The 5gγ level of BBe⁸⁺ at R = 2.5 bohr

An electron in ℝ³ has H = −½Δ − 5/r_A − 4/r_B in atomic units, with A and B fixed 2.5 apart. In ξ = (r_A+r_B)/2.5 and η = (r_B−r_A)/2.5, 5gγ has axial angular momentum m = 4, no node in ξ and no node in η. We enclose the 5gγ eigenvalue E.

Bounds are rounded outwards (lower ones down, upper ones up). Gaps and percentages come from the printed numbers, unless stated otherwise.

At R = 0 the level is the 5g state of charge 9, at −81/50. At large R, 5gγ becomes A's n = 5 parabolic state with n₁ = 0, n₂ = 0, at −1/2.

With E = −(8/25)p², 2r_Ar_B(H−E) splits into
X = −∂(ξ²−1)∂ + 16/(ξ²−1) + p²(ξ²−1) − 22.5ξ on ξ > 1 and Y = −∂(1−η²)∂ + 16/(1−η²) + p²(1−η²) − 2.5η on |η| < 1.
Let α be X's lowest eigenvalue, and β Y's lowest. Both grow with p, and they cancel at the p of 5gγ. So any p and λ with α ≥ λ ≥ −β prove E ≥ −(8/25)p², and the reverse inequalities prove the reverse.

For a lower bound take p = 2.12 and λ = −23.8, and put ν = 22.5/2p = 1125/212 and x = 4.24(ξ−1). Expand in Laguerre functions, f = x² e^(−x/2) Σ cₖLₖ⁽⁴⁾(x), whose squared norms go as the binomials C(k+4,4). X is the diagonal 8.48(k+5/2) − ν(ν−1) − 22.5, plus D†D with D = x d/dx + x/2 − 913/212, minus 33.92/(x+8.48). D†D is a sum of squares that link neighbouring k. The last term is −4 plus more squares, since f²x/(x+8.48) is the minimum of (f−d)² + xd²/8.48 over a second series d with coefficients dₖ. Dropping the squares that reach k ≥ 2 can only lower X + 23.8. It leaves a diagonal tail ≥ 12.6 and this form, exact in the proof and rounded here:
−4.353c₀² + 20.63c₁² + (2.307c₀ + 5c₁)² + 4(c₀ − d₀)² + 20(c₁ − d₁)² + 2.358(d₀ − d₁)².
Gaussian elimination, here and below on the exact form, gives the pivots 6.36 (d₀), 2.45 (c₀), 20.6 (d₁), 3.13 (c₁). Each negative one counts an eigenvalue under λ, and with no negative pivot, α ≥ −23.8.

On series Σ (2l+1)uₗPₗ⁽⁴⁾(η) of associated Legendre functions, Y − 23.8 has the form Σ C(l+4,8)[(2l+1)(l²+l−26.3)uₗ² + 2.5(l+5)(uₗ−uₗ₊₁)² + 4.4944(l+5)(l+6)(uₗ−uₗ₊₂)²/(2l+3)]. Dropping the squares that reach l ≥ 8 leaves a tail ≥ 45.7 and this symmetric 4×4 band matrix:
l | diagonal | to l+1 | to l+2 | pivot
4 | 2.572 | −22.5 | −36.77 | 2.57
5 | 956.1 | −225 | −342.3 | 759
6 | 10684 | −1238 | – | 9765
7 | 75087 | – | – | 74707
With no negative pivot, β ≥ 23.8 and E ≥ −(8/25)(2.12)² ≥ −1.439.

For an upper bound keep every square, but set the coefficients with k ≥ 2 or l ≥ 8 to zero, which can only raise α and β. At p = 2.09, λ = −24 and ν = 1125/209, X + 24 gives
−5.191c₀² + 15.84c₁² + (2.383c₀ + 5c₁)² + 5(1.383c₁)² + 4(c₀ − d₀)² + 20(c₁ − d₁)² + 2.392(d₀ − d₁)² + 14.35d₁²,
which is about −0.75 at (d₀, c₀, d₁, c₁) = (4, 6, 0, −1), so α < −24. Y − 24 gives Σ C(l+4,8)[(2l+1)(l²+l−26.5)uₗ² + 2.5(l+5)(uₗ−uₗ₊₁)² + 4.3681(l+5)(l+6)(uₗ−uₗ₊₂)²/(2l+3)], which is about −0.26 at (u₄, u₅, u₆, u₇) = (1, 0, 0, 0). So β < 24 and E < −1.397.

Keeping N Laguerre and L Legendre terms, and tuning p, gives these bounds on E. The spreads are the distances between the two bounds on α, and on β, at the true p.
N | L | α spread | β spread | lower | upper | gap/(−E) | time
0 | 0 | – | – | −1.99 | none | – | 8 ms
2 | 2 | 0.4 | 4 | −1.64 | −1.40 | 17% | 9 ms
2 | 4 | 0.4 | 0.003 | −1.425 | −1.407 | 1.3% | 8 ms
3 | 4 | 0.0008 | 0.003 | −1.41287 | −1.41272 | 0.011% | 8 ms
4 | 6 | 3×10⁻⁶ | 6×10⁻⁷ | −1.41273810 | −1.41273793 | 1.2×10⁻⁵% | 7 ms
5 | 8 | 6×10⁻⁸ | 7×10⁻¹¹ | −1.4127379849 | −1.4127379824 | 1.8×10⁻⁷% | 9 ms
The first row, with no squares, solves 10p + 11.25/p − 126.5625/p² = 9. With long cuts but one whole group of squares omitted, the bound is −1.63 without p²(1−η²) (15% too low), −1.55 without D†D (9.7% too low), −1.52 without 2.5(1−η) (7.6% too low) and −1.488 without the differences of the dₖ (5.3% too low).

Uncertified, the eigenfunctions of X and Y for 5gγ have ⟨ξ⟩ = 2.697, ⟨ξ²⟩ = 7.754, ⟨η⟩ = 0.051 and ⟨η²⟩ = 0.098. So ⟨1/r_A⟩ = (4/5)(2.697 + 0.051)/(7.754 − 0.098) = 0.287, ⟨1/r_B⟩ = (4/5)(2.697 − 0.051)/(7.754 − 0.098) = 0.276. Their unrounded values give ⟨−½Δ⟩ = 1.13 and, by the virial theorem, dE/dR = 0.11.

Going through the components of 5g, cuts that reach a gap of 0.01% before rounding give:
level | ξ, η nodes | p | N | L | E
5gσ | 0, 4 | 2.5 | 4 | 9 | [−2.0010, −2.0008]
5gπ | 0, 3 | 2.4 | 4 | 8 | [−1.8312, −1.8311]
5gδ | 0, 2 | 2.3 | 4 | 7 | [−1.6696, −1.6695]
5gφ | 0, 1 | 2.2 | 4 | 6 | [−1.5310, −1.5309]
5gγ | 0, 0 | 2.1 | 3 | 5 | [−1.4128, −1.4127]
This proves 5gσ < 5gπ < 5gδ < 5gφ < 5gγ.